Building the Kantorovich potential of three electrons on 12 sites of a square lattice

A finite lattice model has three electrons, at most one per site. The sites are A (1,0), B (1,1), C (2,1), D (3,1), E (0,2), F (1,2), G (2,2), H (0,3), J (1,3), K (2,3), L (1,4), M (2,4):

    A
    B C D
  E F G
  H J K
    L M

The gate-screened pair energy 100(1/r − 1/√(r² + 16)) is rounded to w = 76, 47, 28, 23, 15, 13, 12, 9, 7, 7 at squared distances r² = 1, 2, 4, 5, 8, 9, 10, 13, 16, 17. The mean occupations are ρ = A 0.4, B 0.3, C 0.4, D 0.2, E 0.2, F 0.1, G 0.4, H 0.3, J 0.1, K 0.2, L 0.3, M 0.1. A plan is a mixture of configurations (lists of occupied sites) with these means, and V is the least mean repulsion of any plan. No quantum state with these occupations has less.

The pair energies are
   B  C  D  E  F  G  H  J  K  L  M
A 76 47 23 23 28 23 12 13 12  7  7
B    76 28 47 76 47 23 28 23 13 12
C       76 23 47 76 15 23 28 12 13
D          12 23 47  9 15 23  9 12
E             76 28 76 47 23 23 15
F                76 47 76 47 28 23
G                   23 47 76 23 28
H                      76 28 47 23
J                         76 76 47
K                            47 76
L                               76

Given any potential u on the sites, call a configuration's repulsion minus its sum of u its net energy. If c is the lowest of the 220 net energies, averaging gives V ≥ c + Σ u_i ρ_i. Start from the potential of ρ less the one unit of charge nearest the site (its own first), rounded: u = A 36, B 68, C 68, D 35, E 45, F 76, G 67, H 37, J 59, K 50, L 30, M 29. The lowest are BDJ, CEM, with c = 71 − 68 − 35 − 59 = −91, so V ≥ −91 + 151.3 = 60.3.

If every lowest configuration has at most k electrons in a set S, but ρ(S) > k, raising u on S by δ gains δ(ρ(S) − k), until a fuller configuration ties. Each step scans many sets for an S with a large gain. It lists the configurations that are lowest, then one that ties with them soonest and its present net energy.
1. S = ABCG has ρ = 1.5 but gets 1 from BDJ, CEM. AGH has 2 there, at 58 − 36 − 67 − 37 = −82, so δ = 9. Now u = (45, 77, 77, 35, 45, 76, 76, 37, 59, 50, 30, 29), c = −100, V ≥ 64.8.
2. S = ABCDHKLM has ρ = 2.2 but gets 2 from AGH, BDJ, BGL, CEM. CHK has 3 there, at 71 − 77 − 37 − 50 = −93, so δ = 7. Now u = (52, 84, 84, 42, 45, 76, 76, 44, 59, 57, 37, 36), c = −114, V ≥ 66.2.
3. S = AEFJKL has ρ = 1.3 but gets 1 from AGH, BDJ, BGL, CEM, CHK. ACJ has 2 there, at 83 − 52 − 84 − 59 = −112, so δ = 2. Now u = (54, 84, 84, 42, 47, 78, 76, 44, 61, 59, 39, 36), c = −116, V ≥ 66.8.
4. S = ABCDEFHL has ρ = 2.2 but gets 2 from ACJ, AGH, AGL, BDJ, BGL, CEK, CEM, CHK. BDL has 3 there, at 50 − 84 − 42 − 39 = −115, so δ = 1. Now u = (55, 85, 85, 43, 48, 79, 76, 45, 61, 59, 40, 36), c = −118, V ≥ 67.
5. S = F has ρ = 0.1 but gets none from ACJ, AGH, AGL, BDJ, BDL, BGL, CEK, CEM, CHK. CFL has 1 there, at 87 − 85 − 79 − 40 = −117, so δ = 1. Now u = (55, 85, 85, 43, 48, 80, 76, 45, 61, 59, 40, 36), c = −118, V ≥ 67.1.

The lowest configurations can now be mixed into ρ, and such a plan attains the bound:
probability | configuration | repulsion | sum of u
0.3 | AGH | 23 + 12 + 23 = 58 | 176
0.2 | BDL | 28 + 13 + 9 = 50 | 168
0.2 | CEK | 23 + 28 + 23 = 74 | 192
0.1 | ACJ | 47 + 13 + 23 = 83 | 201
0.1 | BGL | 47 + 13 + 23 = 83 | 201
0.1 | CFM | 47 + 13 + 23 = 83 | 201
Hence V = 0.3·58 + 0.2·50 + 0.2·74 + 0.1·83 + 0.1·83 + 0.1·83 = 67.1, which is 78.99 below the mean field, Σ_{i<j} w_ij ρ_i ρ_j = 146.09. Relative to that 78.99, the gap was 8.6% initially, 2.9% after step 1, 0.38% after step 3 and 0.13% after step 4.